Bounds from concavity in the spinless model with two repulsions on the tetramerized chain at n = 1/2

Spinless fermions move on an infinite one-dimensional lattice with sites A, B, C and D in each cell. Each cell's bonds, with the far end's cell offset in brackets, are of five types:
  α (in tetramers): A–B, C–D, with t = 1, V = 2
  β (in tetramers): B–C, with t = 1, V = 2
  γ (between tetramers): D–A(1), with t = 0.3, V = 0.6
  δ (farther pairs): A–C, B–D, with t = 0, V = 1
  ζ (farther pairs): C–A(1), D–B(1), with t = 0, V = 1
Each site has four bonds.

  H = Σ_bonds [−t T_ij + V q_i q_j],

with T_ij = c†_i c_j + h.c. and q_i = n_i − ½. There are n = 1/2 fermions per site, or 2 per cell, and e is the ground-state energy per site. Let x = 0.3 be the hopping on the γ bonds. What do energy bounds at other values of x prove about w = ⟨∂H/∂x⟩ per site, in any ground state at x = 0.3?

Bounds on e and w are rounded outwards (lower ones down, upper ones up). Gaps come from the printed numbers.

Here w = −0.25⟨T_ij on γ bonds⟩, averaged over equivalent terms. The ground state at x = 0.3 is a trial state at any other x, so e(x) ≤ e(0.3) + (x − 0.3)w. A lower bound at a larger x therefore limits w from below, and one at a smaller x from above.

Lower bounds come from Anderson's argument. In a symmetry-averaged state equivalent terms have equal means, so one cell of H has the same mean as any cluster operator h with the same total coefficient for each type of term. That mean is at least the lowest level of h over all particle numbers. The equivalent sites are A ~ D and B ~ C. The coefficients are optimized on the sites B0 C0 D0 A1 B1 C1, and then on A0 B0 C0 D0 A1 B1 C1 D1 A2 B2 C2 D2 A3, in 3 s a point. Sites are named by position, so B1 is site B of cell 1. Upper bounds are from matrix-product states of bond dimension up to 40. The gap between the two is given relative to the energy that the upper bound gains over uncorrelated sites, filled at random. These have energy 0.

At x = 0.3, with sites numbered from 1 as listed, the coefficients on six sites round to
  h = −2(T_23 + T_45)/2 − (T_12 + T_56)/2 − 0.3 T_34 + 4(q_2 q_3 + q_4 q_5)/2 + 2(q_1 q_2 + q_5 q_6)/2 + 0.6 q_3 q_4 + 2(q_1 q_3 + q_4 q_6)/2 + 2(q_2 q_4 + q_3 q_5)/2.
With 0, 1, 2, … fermions the lowest levels are about 2.65, −0.73, −3.202, −3.242, −3.202, −0.73, 2.65. The proved minimum gives e ≥ −3.2420/4 = −0.8105.

At x = 0.6, the coefficients on six sites round to
  h = −2(T_23 + T_45)/2 − (T_12 + T_56)/2 − 0.6 T_34 + 4(q_2 q_3 + q_4 q_5)/2 + 2(q_1 q_2 + q_5 q_6)/2 + 0.6 q_3 q_4 + 2(q_1 q_3 + q_4 q_6)/2 + 2(q_2 q_4 + q_3 q_5)/2.
The levels are about 2.65, −0.93, −3.24, −3.326, −3.24, −0.93, 2.65. The proved minimum gives e ≥ −3.3260/4 = −0.8315.

The table's other lower bounds, including all those on 13 sites, come from separate certificates that are not shown. Unless stated otherwise, what follows uses the better lower bound in each row.
x | lower bound, 6 sites | lower bound, 13 sites | upper bound | gap
0 | −0.7980 | −0.7975 | – | –
0.075 | −0.8004 | −0.7978 | – | –
0.15 | −0.8032 | −0.7984 | −0.7983 | 0.013%
0.225 | −0.8066 | −0.7995 | – | –
0.3 | −0.8105 | −0.8010 | −0.8009 | 0.012%
0.45 | −0.8199 | −0.8054 | – | –
0.6 | −0.8315 | −0.8117 | −0.8113 | 0.049%
0.9 | −0.8614 | −0.8304 | – | –
1.2 | −0.8997 | −0.8595 | – | –

The chords from x = 0.3 are:
  to 0: w ≤ (−0.8009 + 0.7975)/0.3 ≤ −0.011
  to 0.075: w ≤ (−0.8009 + 0.7978)/0.225 ≤ −0.013
  to 0.15: w ≤ (−0.8009 + 0.7984)/0.15 ≤ −0.016
  to 0.225: w ≤ (−0.8009 + 0.7995)/0.075 ≤ −0.018
  to 0.45: w ≥ (−0.8054 + 0.8009)/0.15 ≥ −0.030
  to 0.6: w ≥ (−0.8117 + 0.8009)/0.3 ≥ −0.036
  to 0.9: w ≥ (−0.8304 + 0.8009)/0.6 ≥ −0.050
  to 1.2: w ≥ (−0.8595 + 0.8009)/0.9 ≥ −0.066
So −0.030 ≤ w ≤ −0.018, from x = 0.45 and 0.225. The trial state has −0.023 (uncertified). With six sites the range is −0.101 to −0.009.

At x = 0.15 the best chords go to 0.225 and 0.075: w ≥ (−0.7995 + 0.7983)/0.075 ≥ −0.016 and w ≤ (−0.7983 + 0.7978)/0.075 ≤ −0.006, against −0.011 in the trial state.
At x = 0.6 the best chords go to 0.9 and 0.45: w ≥ (−0.8304 + 0.8113)/0.3 ≥ −0.064 and w ≤ (−0.8113 + 0.8054)/0.15 ≤ −0.039, against −0.047 in the trial state.
Thus w falls by at least 0.023 from x = 0.15 to 0.6. Concavity also fills in the table: e(0.375) is at least the average of −0.8010 and −0.8054, so at least −0.8032, and at most −0.8009 + 0.075 × (−0.018) ≤ −0.8022.